How much frustration a ferromagnet on the honeycomb lattice with third-neighbour bonds survives, J = (−1, J₂)

Spins 1/2 sit on the infinite honeycomb lattice with third-neighbour bonds. Its 2D cell has two sites (A1, A2), and A2(−1,0) is A2 shifted by (−1,0) cells. Each cell's six bonds form two symmetry classes:
class 1, J₁ = −1: A1–A2, A1–A2(−1,0), A1–A2(0,−1) (first neighbours, making a connected net)
class 2, J₂ > 0: A1–A2(1,−1), A1–A2(−1,1), A1–A2(−1,−1) (third neighbours, making separate nets)
H = Σ J Sᵢ·Sⱼ counts each bond once, with ħ = 1. Bound J₂*, the largest J₂ at which the fully polarized state is a ground state.

Bounds are rounded outwards (lower ones down, upper ones up). Gaps and percentages come from the printed bounds.

Let p₁, p₂ average the singlet projector Π = 1/4 − S·S by class. A cell's energy exceeds the polarized state's by 3p₁ − 3J₂p₂. Three spins obey aΠ₁₂ + bΠ₂₃ ≥ Π₁₃/(1/a + 1/b) for a, b > 0, like conductances in series. The path A1–A2–A1(1,0)–A2(1,−1) spans a class-2 bond. Sharing each ferromagnetic coupling among that path's symmetry copies gives 1/3 to each of its three class-1 bonds. So J₂* ≥ 1/(3 × 3) = 1/9.

To test magnons of long wavelength, tilt the spins by small angles proportional to u = 0, 1 on A1, A2, growing by 0 and 3 per cell along the axes. A bond's Π is then proportional to (Δu)², and by class Σ(Δu)² is 2 × 1² + 2² = 6 and 2 × 2² + 4² = 24. So J₂* ≤ 6/24 = 1/4 = 0.25.

This optimized state lies below the polarized one for J₂ over its entry, by interval arithmetic.
state | J₂* ≤
twelve unentangled spins, repeated by (3,−6) (1,0), with p₂ = 0.11 | 0.272
A search for compact bound states of two, three or four magnons found none that beats one magnon.

Spread the coefficients of 3p₁ − 3J₂p₂ over a cluster to make an operator W, perhaps with added terms whose weights cancel over equivalent places. If W ≥ 0, then summing its symmetry copies shows that no state lies below the polarized one, so J₂* ≥ J₂. Here are six of 45 clusters tried with tuned weights, each the best trade-off of bound and simplicity in its size range, except IV, picked as a weaker contrast:
I, a square with two of its 14 neighbours: A1, A2, A1(1,−1), A2(1,−1), A1(1,0), A2(0,−1)
II, a square with four of its 14 neighbours: A1, A2, A1(1,0), A2(0,−1), A1(1,−1), A2(1,−1), A1(0,1), A2(−1,0)
III, a hexagon with five of its 17 neighbours: A1, A2(−1,0), A1(0,1), A2(1,0), A1(1,0), A2(0,−1), A2, A2(1,−1), A1(1,−1), A2(−1,1), A1(−1,1)
IV, a class-2 hexagon with six of its 24 neighbours: A1, A2(1,−1), A1(2,0), A2(1,1), A1(0,2), A2(−1,1), A2, A1(1,0), A1(0,1), A2(1,0), A2(0,1), A1(1,1)
V, A1 with its six neighbours and six further sites: A1, A2, A2(−1,0), A2(0,−1), A2(1,−1), A2(−1,1), A2(−1,−1), A1(1,0), A1(−1,0), A1(0,1), A1(0,−1), A1(1,−1), A1(−1,1)
VI, a hexagon with eight of its 17 neighbours: A1, A2(−1,0), A1(0,1), A2(1,0), A1(1,0), A2(0,−1), A2, A2(1,−1), A1(1,−1), A2(−1,1), A1(−1,1), A2(0,1), A1(1,1), A1(0,−1)
The table has the best J₂ at which a search by Newton's method certified each, to 0.001, with the number of free weights in brackets.
cluster | sites | equal weights | tuned weights | added pair terms | added four-site terms | gap relative to 0.250 | seconds
I | 6 | 0.133 | none free | none free | none free | 47% | 0.1
II | 8 | 0.132 | 0.142 (6) | 0.166 (11) | 0.166 (68) | 34% | 1
III | 11 | 0.157 | 0.172 (17) | 0.194 (48) | not run | 22% | 12
IV | 12 | 0.146 | 0.169 (2) | 0.175 (3) | not run | 30% | 2
V | 13 | 0.168 | 0.183 (3) | 0.204 (10) | not run | 18% | 6
VI | 14 | 0.170 | 0.187 (24) | 0.206 (81) | not run | 18% | 52

At J₂ = 0.18, number the sites of V from 1 to 13 and share out these weights evenly:
Π, class 1, total 3: 1.2 over 1–2, 1–3, 1–4; 1 over 2–8, 2–10, 3–9, 3–13, 4–11, 4–12; 0.8 over 5–8, 5–12, 6–10, 6–13, 7–9, 7–11
Π, class 2, total −0.54: −0.14 over 1–5, 1–6, 1–7; −0.4 over 2–12, 2–13, 3–10, 3–11, 4–8, 4–9
Interval Cholesky factorization proves W ≥ 0.0041 outside the polarized multiplet, where it vanishes, so J₂* ≥ 0.18. The table's 0.183 comes from a separate certificate at that J₂, with the weights tuned to seven decimals.

The best lower bound is the table's entry for VI with added pair terms, whose certificate isn't printed. So 0.206 ≤ J₂* ≤ 0.250. Cluster VI closes 68% of the distance from 1/9 to 0.250. No state tried beats the single magnon's 0.250, but the bounds leave room for one.